Positive kernels for the spin-1 chain with Ising couplings (2/3)^(r − 1), a transverse field and single-ion anisotropy

Each site n ∈ ℤ has a spin Sₙ of length 1 (ħ = 1), and

H = Σₙ Σᵣ J(r) SˣₙSˣₙ₊ᵣ + Σₙ [−2 Sᶻₙ − 0.5 (Sᶻₙ)²],

with J(r) = (2/3)^(r − 1) for every r ≥ 1. Bound the ground-state energy per site, e, with no cut-off on the range.

Bounds are rounded outwards (lower ones down, upper ones up), and each term of a lower bound is rounded down. Gaps and percentages come from the printed numbers.

For a block of ℓ adjacent spins with total spin T, let Q(ℓ) = (Tˣ)² ≥ 0. Summed over positions, it holds each pair at distance r < ℓ with weight 2(ℓ − r), and each (Sˣₙ)² with weight ℓ. Since J = 1, 2/3, 4/9, 8/27, 16/81, 32/243, … is convex, the numbers a(ℓ) = [J(ℓ − 1) − 2J(ℓ) + J(ℓ + 1)]/2 are positive: a(4) = 2/81, a(5) = 4/243, a(6) = 8/729, a(7) = 16/2187, …. Per site, the sum of a(ℓ)Q(ℓ) over ℓ ≥ 4 is ½G(0) (Sˣₙ)² + Σᵣ G(r) SˣₙSˣₙ₊ᵣ, where G equals J for r ≥ 3 and continues inwards along a straight line, G(2) = 16/27, G(1) = 20/27 and G(0) = 8/9. G is called a positive kernel because this operator is nonnegative.

Taking that operator out of H leaves J − G = 7/27 at r = 1 and 2/27 at r = 2, the short-range terms, and the self-energy −(4/9) (Sˣₙ)². This is the sum of the translates of

K = (7/54) (Sˣ₁Sˣ₂ + Sˣ₂Sˣ₃) + (2/27) Sˣ₁Sˣ₃ − (2/3) (Sᶻ₁ + Sᶻ₂ + Sᶻ₃) − (1/6) [(Sᶻ₁)² + (Sᶻ₂)² + (Sᶻ₃)²] − (4/27) [(Sˣ₁)² + (Sˣ₂)² + (Sˣ₃)²],

and so at least K's lowest level per site. The sectors of K begin at −2.7420 for even parity of the number of steps down from all spins up and −2.060 for odd. So e ≥ −2.742.

A matrix-product state of bond dimension 24, with blocks of over 49 spins bounded piecewise by Cauchy–Schwarz, gives e ≤ −2.559. It has ⟨Q(4)⟩ = 1.53, ⟨Q(5)⟩ = 1.81, ⟨Q(6)⟩ = 2.09, ⟨Q(7)⟩ = 2.36 and ⟨Q(12)⟩ = 3.72. Its Σ a(ℓ)⟨Q(ℓ)⟩ over 4 ≤ ℓ ≤ 49 is 0.154, which is 84% of the gap from −2.559 down to −2.742.

Using only blocks with ℓ ≥ 6 gives G(0), …, G(4) ≈ 0.5267, 0.4609, 0.3951, 0.3292, 0.2634, so J − G ≈ 0.5391, 0.2716, 0.1152, 0.0329. Sharing each remaining term unevenly among its copies on five spins gives

K = 0.106 Sˣ₁Sˣ₂ + 0.203 Sˣ₂Sˣ₃ + 0.1701 Sˣ₃Sˣ₄ + 0.06 Sˣ₄Sˣ₅ + 0.095 Sˣ₁Sˣ₃ + 0.0916 Sˣ₂Sˣ₄ + 0.085 Sˣ₃Sˣ₅ + 0.052 Sˣ₁Sˣ₄ + 0.0632 Sˣ₂Sˣ₅ + 0.0329 Sˣ₁Sˣ₅ − 0.121 Sᶻ₁ − 0.606 Sᶻ₂ − 0.944 Sᶻ₃ − 0.329 Sᶻ₄ − 0.04 (Sᶻ₁)² − 0.149 (Sᶻ₂)² − 0.191 (Sᶻ₃)² − 0.102 (Sᶻ₄)² − 0.018 (Sᶻ₅)² − 0.01 (Sˣ₁)² − 0.084 (Sˣ₂)² − 0.1364 (Sˣ₃)² − 0.041 (Sˣ₄)² + 0.008 (Sˣ₅)².

The sectors of K begin at −2.6588 for even parity and −2.641 for odd. So e ≥ −2.6588 − 0.0002 (rounding of the couplings) = −2.659.

Below, couplings that fit in a cluster are bounded by minimizing over density matrices with equal left and right marginals. The longer ones are each set to their least value, −J(r), or absorbed in a kernel that equals J at those distances. It is the straight line, or an optimized one that may hold any squares of weighted sums of 25 adjacent spins. A gap is the distance to −2.559 as a fraction of that bound's depth below the infinite-temperature energy of −1/3.

spins | ΣJ beyond the cluster | bond by bond | gap | straight line | gap | optimized | gap | its time
3 | 1.3 | −3.947 | 62% | −2.742 | 8.2% | −2.701 | 6.4% | 0.07 s
4 | 0.89 | −3.494 | 42% | −2.695 | 6.1% | −2.662 | 4.6% | 0.1 s
5 | 0.59 | −3.188 | 28% | −2.659 | 4.5% | −2.634 | 3.4% | 2 s

Altogether −2.634 ≤ e ≤ −2.559. The lower bound comes from the table's optimized entry for five spins, by a separate certificate that is not printed. On five spins the optimized kernel leaves a gap of 0.075, 8.4 times smaller than the 0.629 from bounding far bonds one by one. The kernels there, and the uncertified means of SˣₙSˣₙ₊ᵣ, are:

r | J | straight-line G | optimized G | mean with the optimized G | in the trial state
0 | – | 0.53 | 0.38 | – | –
1 | 1.0 | 0.46 | 0.33 | −0.063 | −0.074
2 | 0.67 | 0.40 | 0.28 | −0.035 | −0.031
3 | 0.44 | 0.33 | 0.25 | −0.035 | −0.014
4 | 0.30 | 0.26 | 0.23 | −0.063 | −0.006